Sharing the kinetic energy among the terms of the potential 4r + r² + 2r⁴ + r⁶ in two dimensions

In the continuum in two dimensions, H = −∇² + V(r) (ħ = 1, mass ½), with V(r) = 4r + r² + 2r⁴ + r⁶. Bound the lowest level E for |m| = 1, |m| = 2 and |m| = 4 by splitting H into four one-term problems. Errors, in brackets, are relative to the kinetic energy.

Bounds are rounded outwards (lower ones down, upper ones up), and the scaled levels ε are rounded down. Errors come from the printed numbers.

Give each term a share x of T = −∇². The lowest level of a sum is at least the sum of the lowest levels, which by scaling are 4^(2/3) x^(1/3) ε for 4r, √x ε for r², 2^(1/3) x^(2/3) ε for 2r⁴ and x^(3/4) ε for r⁶. Each ε is the level for coefficients of unit size. It depends on λ, where the centrifugal term is (λ² − ¼)/r². For r², ε = 2 + 2λ. Validated node counts bound ε from below in the other cases. The best shares make ⟨T⟩ equal in the pieces' own ground states. Next, λ²/r² can have its own shares y, so that a piece's kinetic part is proportional to x(−d²/dr² − 1/(4r²)) + yλ²/r², and its own λ is λ√(y/x). The best y make the pieces agree on ⟨1/r²⟩ too. Moments are uncertified, as is a piece's slack, which is its energy in the true state minus its lowest level. Errors are measured from the middle of the true level's interval.

For |m| = 1, λ = 1, and the true level has 11.8247 < E < 11.8248, ⟨T⟩ ≈ 6.39 and ⟨1/r²⟩ ≈ 3.02. With ε = 2.87209, 4, 5.39422 and 6.29849, equal shares give 4.559 + 2.000 + 2.697 + 2.227, or E ≥ 11.48 (5.4%), and ⟨T⟩ ≈ 6.08, 4.00, 7.19 and 6.68. Shares 0.234, 0.099, 0.362 and 0.305 give 4.4597 + 1.2586 + 3.4521 + 2.5850, or E ≥ 11.755 (1.1%), with ⟨T⟩ ≈ 6.35, 6.36, 6.36 and 6.36, and ⟨1/r²⟩ ≈ 3.38, 3.18, 2.93 and 2.78. With both kinds of share:
term | x | y | own λ | ε | level | ⟨1/r²⟩ | share of slack
4r | 0.18 | 0.291 | 1.2715 | 3.14234 | 4.4708 | 3.03 | 56%
r² | 0.089 | 0.109 | 1.1067 | 4.21334 | 1.2570 | 3.03 | 10%
2r⁴ | 0.381 | 0.339 | 0.94327 | 5.20698 | 3.4478 | 3.03 | 2%
r⁶ | 0.35 | 0.261 | 0.86355 | 5.74222 | 2.6129 | 3.03 | 32%
This sums to E ≥ 11.788 (0.58%), so y removes 47% of the error. The radial function r exp(−½(r/b)²) has ⟨H⟩ ≈ 2/b² + 5.31736b + 2b² + 12b⁴ + 24b⁶. At b = 0.555 that is 6.4930 + 2.9511 + 0.6161 + 1.1386 + 0.7014, so E ≤ 11.901 (1.2%). The radial function r exp(−½(r/b)^2.3) has ⟨H⟩ ≈ 2.56709/b² + 4.74117b + 1.56989b² + 7.07992b⁴ + 10.3021b⁶. At b = 0.633 that is 6.4067 + 3.0012 + 0.6290 + 1.1367 + 0.6627, so E ≤ 11.837 (0.19%).

For |m| = 2, λ = 2, and the true level has 18.1374 < E < 18.1375, ⟨T⟩ ≈ 10.4 and ⟨1/r²⟩ ≈ 1.65. With ε = 3.8175, 6, 8.92808 and 10.8219, equal shares give 6.060 + 3.000 + 4.464 + 3.826, or E ≥ 17.35 (7.6%), and ⟨T⟩ ≈ 8.08, 6.00, 11.9 and 11.5. Shares 0.171, 0.0832, 0.3748 and 0.371 give 5.3393 + 1.7307 + 5.8475 + 5.1444, or E ≥ 18.061 (0.74%), with ⟨T⟩ ≈ 10.4, 10.4, 10.4 and 10.4, and ⟨1/r²⟩ ≈ 1.81, 1.73, 1.63 and 1.57. With both kinds of share:
term | x | y | own λ | ε | level | ⟨1/r²⟩
4r | 0.12 | 0.204 | 2.6077 | 4.33808 | 5.3918 | 1.65
r² | 0.068 | 0.0919 | 2.3251 | 6.65011 | 1.7341 | 1.65
2r⁴ | 0.38 | 0.3661 | 1.9631 | 8.79036 | 5.8104 | 1.65
r⁶ | 0.432 | 0.338 | 1.7691 | 9.71104 | 5.1746 | 1.65
This sums to E ≥ 18.110 (0.26%), so y removes 64% of the error. The radial function r² exp(−½(r/b)^2.4) has ⟨H⟩ ≈ 4.346193/b² + 5.58032b + 2.08988b² + 11.1725b⁴ + 18.0541b⁶. At b = 0.645 that is 10.4470 + 3.5993 + 0.8694 + 1.9337 + 1.3000, so E ≤ 18.150 (0.12%).

For |m| = 4, λ = 4, and the true level has 32.4065 < E < 32.4066, ⟨T⟩ ≈ 20.0 and ⟨1/r²⟩ ≈ 0.957. With ε = 5.42902, 10, 17.0776 and 21.9019, equal shares give 8.62 + 5.00 + 8.54 + 7.74, or E ≥ 29.9 (13%), and ⟨T⟩ ≈ 11.5, 10.0, 22.8 and 23.2. Shares 0.109, 0.0627, 0.371 and 0.4573 give 6.5349 + 2.5040 + 11.1093 + 12.1796, or E ≥ 32.327 (0.40%), with ⟨T⟩ ≈ 20.0, 20.0, 20.0 and 20.0, and ⟨1/r²⟩ ≈ 1.03, 0.998, 0.960 and 0.933. With both kinds of share:
term | x | y | own λ | ε | level | ⟨1/r²⟩
4r | 0.063 | 0.124 | 5.6118 | 6.56875 | 6.5862 | 0.958
r² | 0.046 | 0.0681 | 4.8669 | 11.7338 | 2.5166 | 0.958
2r⁴ | 0.36 | 0.372 | 4.0661 | 17.3678 | 11.0736 | 0.958
r⁶ | 0.531 | 0.4359 | 3.6242 | 19.6339 | 12.2131 | 0.958
This sums to E ≥ 32.389 (0.088%), so y removes 78% of the error. The radial function r⁴ exp(−½(r/b)^2.5) has ⟨H⟩ ≈ 8.48388/b² + 6.7574b + 2.97298b² + 20.518b⁴ + 40.139b⁶. At b = 0.651 that is 20.0185 + 4.3991 + 1.2600 + 3.6852 + 3.0553, so E ≤ 32.419 (0.062%).